Boundary terms in a cluster bound for the spinless t–V model on the chain of linked squares at n = 1/2

Spinless fermions move on an infinite one-dimensional lattice with sites A, B, C and D in each cell. Each cell's bonds, with the far end's cell offset in brackets, are of two types:
  α (in squares): A–B, A–C, B–D, C–D
  β (links): D–A(1)
Coordination numbers are 3 for A and D, and 2 for B and C.

  H = Σ_bonds [−t T_ij + V q_i q_j],

with T_ij = c†_i c_j + h.c. and q_i = n_i − ½. Here t = 1 and V = 1. There are n = 1/2 fermions per site, or 2 per cell, and e is the ground-state energy per site.

Take the cluster A0 B0 C0 D0 A1 B1 C1, with sites numbered 1 to 7 in that order. Sites are named by position, so B1 is site B of cell 1. Which equalities between the means of equivalent operators raise its lower bound on e most, once the weights of H's own terms are optimized?

Bounds are rounded outwards (lower ones down, upper ones up). Gaps and percentages come from the printed numbers.

Averaging a ground state over the lattice's symmetries keeps its energy and gives equivalent terms equal means. The equivalent sites are A ~ D and B ~ C. So if a cluster operator h has the same total coefficient, for each type of term, as one cell of H, then 4e = ⟨h⟩, which is at least the lowest level λ of h over all sectors of particle number. Particle–hole symmetry makes a chemical potential unnecessary. A cluster's means refer to the lowest state of h, or to a mixture if there are several. The cluster has the bonds α 12 13 24 34 56 57, β 45. Equal weights give
  h = −(2/3)(T_12 + T_13 + T_24 + T_34 + T_56 + T_57) − T_45 + (2/3)(q_1 q_2 + q_1 q_3 + q_2 q_4 + q_3 q_4 + q_5 q_6 + q_5 q_7) + q_4 q_5,
and e ≥ −0.79231. The largest sector has 35 states. Some of the means that should agree are (uncertified)
  T_12 0.547, T_24 0.384, T_56 0.546;
  q_1 q_2 −0.154, q_2 q_4 −0.122, q_5 q_6 −0.131.
The optimized weights round to
  h = −1.37(T_12 + T_13)/2 − 1.98(T_24 + T_34)/2 − 0.65(T_56 + T_57)/2 − T_45 − 0.74(q_1 q_2 + q_1 q_3)/2 + 4.11(q_2 q_4 + q_3 q_4)/2 + 0.63(q_5 q_6 + q_5 q_7)/2 + q_4 q_5.
With 0, 1, 2, … fermions the lowest levels are about 1.25, −2.42, −3.036, −3.056, −3.056, −3.036, −2.42, 1.25. The proved minimum gives e ≥ −3.05608/4 = −0.76402.

Upper bounds come from trial states. Uncorrelated sites, filled at random, have energy 0. A Hartree–Fock state in a doubled cell (densities that differ by up to 0.66 on equivalent sites) gives e ≤ −0.73255. A matrix-product state of bond dimension 16 gives e ≤ −0.73512. A gap is the distance from a lower bound to −0.73512, relative to the energy 0.73512 gained over the uncorrelated sites.

If operators F and G are equivalent in the lattice, a multiple of F − G may be added to h, and the best one forces ⟨F⟩ = ⟨G⟩. Below, operators are averaged over the permutations generated by (2 3)(6 7). For the five types of operator whose means disagree most, among simple ones on up to three orbitals, imposing just the most violated relation gives
  q_6 q_7 − q_2 q_3, with mean 0.100: e ≥ −0.75718;
  q_6 T_23 − q_2 T_67, with mean 0.100: e ≥ −0.75577;
  q_2 T_35 − q_6 T_47, with mean 0.067: e ≥ −0.75950;
  q_1 T_23 − q_5 T_67, with mean 0.050: e ≥ −0.75710;
  q_2 T_47 − q_6 T_35, with mean 0.041: e ≥ −0.76025.
Each step below makes such trials and keeps the best, reoptimizing all coefficients. An arrow is a translation, and ~ another symmetry.
step | F | G | their sites | ⟨F⟩, ⟨G⟩ before | both after | lower bound | its rise as a share of the starting gap
1 | q_6 T_23 | q_2 T_67 | B1 B0 C0 ~ B0 B1 C1 | 0.154, 0.054 | 0.084 | −0.75577 | 29%
2 | q_1 T_23 | q_5 T_67 | A0 B0 C0 → A1 B1 C1 | −0.052, −0.073 | −0.059 | −0.75464 | 3.9%
3 | q_6 q_7 | q_2 q_3 | B1 C1 → B0 C0 | 0.083, 0.054 | 0.057 | −0.75424 | 1.4%

Optimizing the weights of H's terms imposes 4 relations and gives −0.76402. Whole families add to that:
family | more relations | lower bound | share of that gap closed
+ q_k T_ij | 8 | −0.75419 | 34%
+ q_i q_j | 2 | −0.75713 | 24%
+ the families on up to two orbitals together | 2 | −0.75713 | 24%
+ the families on up to three orbitals together | 10 | −0.75419 | 34%
The single families' largest mismatches at the optimized weights are q_6 T_23 0.154 against q_2 T_67 0.054; q_6 q_7 0.150 against q_2 q_3 0.050.
The last row took <0.1 s from a warm start, and the three chosen relations reach 99.5% of its gain over their starting point.

The gap 0.01907 of the best bound splits among the terms of H by the difference of their uncertified means:
term | coefficient per site | mean in the bound | in the best trial state | part of the gap
T_ij on α bonds | −1 | 0.4687 | 0.4541 | 0.0146
q_i q_j on α bonds | 1 | −0.1169 | −0.1325 | −0.0156
T_ij on β bonds | −0.25 | 0.5501 | 0.4731 | 0.0193
q_i q_j on β bonds | 0.25 | −0.1241 | −0.1211 | 0.0008

Result: −0.75419 ≤ e ≤ −0.73512, a gap of 2.6%. The lower bound comes from adding the family q_k T_ij, by a separate certificate that is not shown.